16 s and d bosons between the U(5) and O(6) limits: the lowest L = 8 level

In the interacting boson model of a nucleus, 16 bosons occupy one s and five d states. With n_d the number of d bosons, d̃_m = (−1)^m d_(−m) and T_k = [d† × d̃] coupled to rank k,
H = 30 n_d − Q·Q, Q = d†s + s†d̃,
in units of the quadrupole strength. Bound E, the lowest energy with angular momentum L = 8.

After allowing for any numerical error, bounds are rounded outwards (lower ones down, upper ones up), and gaps come from the printed numbers. In the pair matrices, diagonal elements are rounded down, and the others away from zero.

Q is a generator of O(6), and Q·Q = σ(σ + 4) − τ(τ + 3) in the labels of O(6) and O(5). So at L = 8, H = f − σ(σ + 4), with f = 30 n_d + τ(τ + 3), and E is at least the sum of the parts' minima. This L allows τ = 4, 5, 6, 7, 8, … with n_d = τ, τ + 2, …, and f is least at n_d = 4, τ = 4. With σ ≤ 16, E ≥ 148 − 320 ≥ −172.00. The two parts both conserve τ, and together are tridiagonal in n_d, since σ(σ + 4) = 16·20 − P†P with P = d̃·d̃ − s². At τ = 4 the diagonal is (−40, 4, 64, 140, 232, 340, 464) and the off-diagonal −(√3432, √5400, √5712, √4560, √2520, √552), with no eigenvalue below −96.63. Next, τ = 5 has none below −68.67, τ = 6 none below −36.94 and τ = 7 none below −1.57, nor do the remaining τ. So E ≥ −96.63, which is sharp up to rounding, as these matrices are all of H.

H is also a sum over 120 pairs, once one-body terms are shared among 15 partners. On the pair states (s², d²) of spin 0, (sd, d²) of spin 2 and d² of spin 4, the pair Hamiltonian, rounded so that its lowest eigenvalues can only fall, is [−0.6667, −4.4722; −4.4722, 3.8666], [−0.4, 0; 0, 3.8666] and 3.8666, with lowest eigenvalues ≥ −3.4139, −0.4 and 3.8666. So E ≥ 120·(−3.4139) ≥ −409.67. Fixing ⟨L·L⟩ = 72 gives −206.91. That optimum is no state, since its unrounded moments give ⟨|d†s − s†d̃|²⟩ ≈ −200 and ⟨T₃·T₃⟩ ≈ −17.

Squares of one-body operators can't be negative, so they can be subtracted from H first, as can any multiple of L·L − 72, which vanishes in this sector. The best choice, rounded, is O₁†·O₁ + 2.22 T₃·T₃ + 0.5 (L·L − 72), with O₁ = −0.41 d†s + 0.62 s†d̃. The pair matrices become [−0.4788, −3.3354; −3.3354, 15.517], [−1.1414, 0; 0, 2.749] and −1.143, with lowest eigenvalues ≥ −1.1465, −1.1414 and −1.143. So E ≥ 120·(−1.1465) ≥ −137.58. Unrounded, the bound is −137.35. Reoptimized, it falls to −160.30 without the squares of rank 2 and −138.67 without T₃·T₃, while any other one kind can be left out to these digits.

The lowest L = 8 states of the three symmetry limits, and diagonalization (602 states), give upper bounds. The relaxations' moments are uncertified.
source | bound on E | ⟨n_d⟩ | ⟨n_d²⟩ | ⟨Q·Q⟩
U(5) vibrator | ≤ −39.99 | 4.00 | 16.00 | 160.00
O(6) γ-soft rotor | ≤ −55.52 | 7.88 | 65.74 | 292.00
SU(3) rotor | ≤ 73.25 | 10.71 | 118.09 | 248.04
diagonalization | ≤ −96.62 | 5.42 | 31.53 | 259.12
with squares (30 ms) | ≥ −137.35 | 4.18 | 29.96 | 262.71
pairs and L·L (20 ms) | ≥ −206.91 | 4.02 | 64.31 | 327.49
So −96.63 ≤ E ≤ −96.62, with the lower bound from the tridiagonal matrices. Relative to the quadrupole energy 259.12, the gaps are 29% for the separate Casimirs, 43% for pairs with ⟨L·L⟩ fixed and 16% with squares. Those last two fix only the mean of L·L, and mixing 3/44 of the true L = 32 level into the L = 0 one meets that at the energy (3/44)·464.00 + (41/44)·(−166.33) ≈ −123.35, which no positivity condition could exclude.

Two lower bounds and the upper bound, for even L up to 8:
L | tridiagonal | with squares | E ≤
0 | −166.34 | −167.75 | −166.33
2 | −155.77 | −165.27 | −155.76
4 | −140.43 | −159.50 | −140.42
6 | −120.62 | −150.42 | −120.61
8 | −96.63 | −137.35 | −96.62
E(2) − E(0) lies between 10.56 and 10.58, and the ratio [E(4) − E(0)]/[E(2) − E(0)] between 2.44 and 2.46, which excludes a harmonic vibrator's 2 and a rigid rotor's 10/3.